A donor in a parabolic dot

The confinement has ω_x = 0.1, ω_y = 1 and ω_z = 2. In effective atomic units and without spin, H = ½p² + 0.005x² + ½y² + 2z² − 1/r. Enclose E, the lowest level with even parity under x → −x, even parity under y → −y and odd parity under z → −z, in the 3D continuum.

Bounds, including intermediate ones, are rounded outwards (lower ones down, upper ones up). Gaps and percentages come from the printed numbers.

Expanded, H = H₀ − 1/r with H₀ = ½p² + 0.005x² + ½y² + 2z². Its normal modes have Ω = 0.1 along x; Ω = 1 along y; Ω = 2 along z, with one quantum of 2 for the odd parity. So its spectrum in the sector starts at E₀ = 3.55.

Dropping the harmonic terms leaves the Coulomb level n = 2, so E ≥ −1/8. Giving 0.12p² to the attraction puts its level n = 2 at −0.125/0.24. Then H₀ − 0.12p² starts at 3.55·√0.76 ≥ 3.0948. Together, E ≥ 2.5739. From above, the trial function r e^(−λr) with nℓ, abs(m) = 2p, 0 has ⟨H⟩ = 0.5λ² − 0.5λ + 9.7575/λ², and λ = 2.2 gives E ≤ 3.3361.

To prove E ≥ ε, show that H − ε has no negative eigenvalue. For a share t of the kinetic energy, write H − ε = [t(p² + λ²)/2 − 1/r] + W. The bracket is diagonal in the Sturmians, which are Coulomb functions with the common exponent λ and ⟨1/r⟩ = 1. Its entries are tλn − 1, with n = radial nodes + ℓ + 1, so only the first few are negative. If W ≥ 0, then W ≥ WP(PWP)⁻¹PW for any projector P (Aronszajn), and with P on a few Sturmians that leaves a finite matrix. For one function φ, with w = ⟨s, Wφ⟩ on each Sturmian s, the determinant changes sign, so that one negative eigenvalue is lifted, if ⟨φ, Wφ⟩ + Σw²/(tλn − 1) < 0. Sturmians left out of a table have w = 0.

Take t = 0.175, λ = 2.5 and ε = 2.66. Then H₀ − 0.0875p² starts at 3.55·√0.825 ≥ 3.2244. That is at least ε + tλ²/2 = 3.206875, so W ≥ 0. For the single Sturmian φ with nℓ, abs(m) = 2p, 0,
  Wφ = [4.125/r − 5.785 + 0.005x² + ½y² + 2z²]φ.
The table has each operator's element between s and φ at λ = 1. By scaling, w is their sum with the weights −5.785/2.5 = −2.314, 0.005/2.5³ = 0.00032, 0.5/2.5³ = 0.032 and 2/2.5³ = 0.128, plus 4.125 for s = φ.
s (nℓ, abs(m)) | overlap | x² | y² | z² | w | tλn − 1 | w²/(tλn − 1)
2p, 0 | 2 | 3 | 3 | 9 | 0.7460 | −0.125 | −4.452
3p, 0 | −1 | −9/2 | −9/2 | −27/2 | 0.4406 | 0.3125 | 0.6212
4p, 0 | 0 | 9√10/10 | 9√10/10 | 27√10/10 | 1.185 | 0.75 | 1.872
4f, 2 | 0 | 2√6 | −2√6 | 0 | −0.1552 | 0.75 | 0.03212
4f, 0 | 0 | −6√10/5 | −6√10/5 | 12√10/5 | 0.8488 | 0.75 | 0.9606
5p, 0 | 0 | −3√5/10 | −3√5/10 | −9√5/10 | −0.2793 | 1.1875 | 0.06569
5f, 2 | 0 | −√3 | √3 | 0 | 0.05487 | 1.1875 | 0.0025
5f, 0 | 0 | 3√5/5 | 3√5/5 | −6√5/5 | −0.3001 | 1.1875 | 0.07584
The last column and ⟨φ, Wφ⟩ = 0.7460 add up to −0.076 < 0. That lifts the bracket's only negative entry, so E ≥ 2.66.

A mixture φ = Σ c·s does better, at t = 0.13, λ = 3 and ε = 2.702. Then H₀ − 0.065p² starts at 3.55·√0.87 ≥ 3.3112. That covers ε + tλ²/2 = 3.287. With ⟨X⟩ for ⟨s, Xφ⟩ at λ = 3,
  w = ⟨s, Wφ⟩ = 2.61·n·c − 7.202⟨1⟩ + 0.005⟨x²⟩ + 0.5⟨y²⟩ + 2⟨z²⟩.
s (nℓ, abs(m)) | c | ⟨1⟩ | ⟨x²⟩ | ⟨y²⟩ | ⟨z²⟩ | w | tλn − 1 | w²/(tλn − 1)
2p, 0 | 15 | 11.6667 | 2.53514 | 2.53514 | 6.90268 | 9.362 | −0.22 | −398.4
3p, 0 | −5 | −9.4730 | −4.5465 | −4.5465 | −11.883 | 3.013 | 0.17 | 53.40
4p, 0 | −1 | 1.302 | 3.550 | 3.550 | 8.427 | −1.170 | 0.56 | 2.444
4f, 2 | 0 | 0 | 4.990 | −4.990 | 0 | −2.470 | 0.56 | 10.89
4f, 0 | −1 | −1.3333 | −4.2354 | −4.2354 | 5.1374 | 7.298 | 0.56 | 95.11
5p, 0 | 0 | 0.7071 | −0.9991 | −0.9991 | −1.426 | −8.449 | 0.95 | 75.14
5f, 2 | 0 | 0 | −2.700 | 2.700 | 0 | 1.337 | 0.95 | 1.882
5f, 0 | 0 | 0.4714 | 2.485 | 2.485 | −1.434 | −5.008 | 0.95 | 26.40
6p, 0 | 0 | 0 | −0.1762 | −0.1762 | −1.122 | −2.333 | 1.34 | 4.062
6f, 2 | 0 | 0 | 0.10664 | −0.10664 | 0 | −0.05279 | 1.34 | 0.0021
6f, 0 | 0 | 0 | −0.2678 | −0.2678 | −1.131 | −2.397 | 1.34 | 4.288
6h, 2 | 0 | 0 | −0.6415 | 0.6415 | 0 | 0.3175 | 1.34 | 0.075
6h, 0 | 0 | 0 | 0.6260 | 0.6260 | −1.252 | −2.188 | 1.34 | 3.573
7p, 0 | 0 | 0 | 0.1127 | 0.1127 | 0.4320 | 0.9209 | 1.73 | 0.49
7f, 2 | 0 | 0 | 0.18332 | −0.18332 | 0 | −0.09074 | 1.73 | 0.0048
7f, 0 | 0 | 0 | −0.1082 | −0.1082 | 0.5207 | 0.9868 | 1.73 | 0.56
7h, 2 | 0 | 0 | 0.1852 | −0.1852 | 0 | −0.09167 | 1.73 | 0.0049
7h, 0 | 0 | 0 | −0.18072 | −0.18072 | 0.36144 | 0.6316 | 1.73 | 0.23
Here Σ cw = 119.2 and the last column sums to −119.8. Their total is negative, so E ≥ 2.702.

Now P takes all Sturmians with n ≤ N. The upper bound is Rayleigh–Ritz's in the same shells, with its own λ, and both are checked in interval arithmetic.
N | functions | λ | t | lower | upper | gap/binding | seconds, given λ
2 | 1 | 2.6 | 0.167 | 2.675 | 3.34 | 0.86 | 0.01
3 | 2 | 3.5 | 0.108 | 2.691 | 3.12 | 0.55 | 0.02
4 | 5 | 2.8 | 0.142 | 2.724 | 2.873 | 0.19 | 0.02
6 | 14 | 2.8 | 0.138 | 2.748 | 2.796 | 0.062 | 0.03
8 | 30 | 4 | 0.0798 | 2.7665 | 2.7813 | 0.019 | 0.04
11 | 70 | 4 | 0.079 | 2.7726 | 2.7751 | 0.0032 | 0.05
15 | 168 | 4 | 0.079 | 2.77369 | 2.77394 | 3.2e-4 | 0.1
21 | 440 | 4 | 0.0791 | 2.7738145 | 2.7738216 | 9.1e-6 | 2
The binding energy obeys 0.7761784 ≤ E₀ − E ≤ 0.7761855, and relative gaps use its lower end. The earlier lower bounds fall short of the best upper one by 373% (free atom), 26% (shared kinetic energy), 15% (one-function projection) and 9.3% (mixture). For a host like ZnSe (mass 0.16, permittivity 9) the energy unit is 53.8 meV, so this level lies about 41.8 meV below E₀.

Keeping only the lowest angular momenta, at N = 15 and the same λ, with t searched afresh:
max ℓ | its weight in ψ at N = 21 (uncertified) | lower | upper
1 | 0.8498 | 2.705 | 3.04
3 | 0.1247 | 2.751 | 2.830
5 | 0.0205 | 2.7672 | 2.789
7 | 0.0039 | 2.7717 | 2.7780
9 | 8.1e-4 | 2.77308 | 2.7751

The best Ritz function's moments (uncertified), with the first trial's in brackets, are ⟨1/r⟩ ≈ 0.895 (1.10), ⟨x²⟩ ≈ 0.963 (0.310), ⟨y²⟩ ≈ 0.415 (0.310) and ⟨z²⟩ ≈ 0.699 (0.930).

Other levels, bounded the same way:
sector | level | lower | upper | level − E ≥ | ≤
even in x, even in y, even in z | 1 | 0.35921 | 0.35932 | −2.41462 | −2.41449
odd in x, even in y, even in z | 1 | 1.21321 | 1.21373 | −1.56062 | −1.56008
odd in x, even in y, odd in z | 1 | 3.2600 | 3.2629 | 0.4861 | 0.4891

The sector's lowest level of H + gz² is concave in g, and its slope is the mean ⟨z²⟩. So the chords between lower bounds at ±g and E ≤ 2.7738216 enclose that mean.
g | lower at g | lower at −g | mean ≥ | ≤
0.002 | 2.7752126 | 2.7724139 | 0.6955 | 0.7039
0.0001 | 2.7738844 | 2.7737445 | 0.62 | 0.78
0.00002 | 2.7738285 | 2.7738005 | 0.34 | 1.06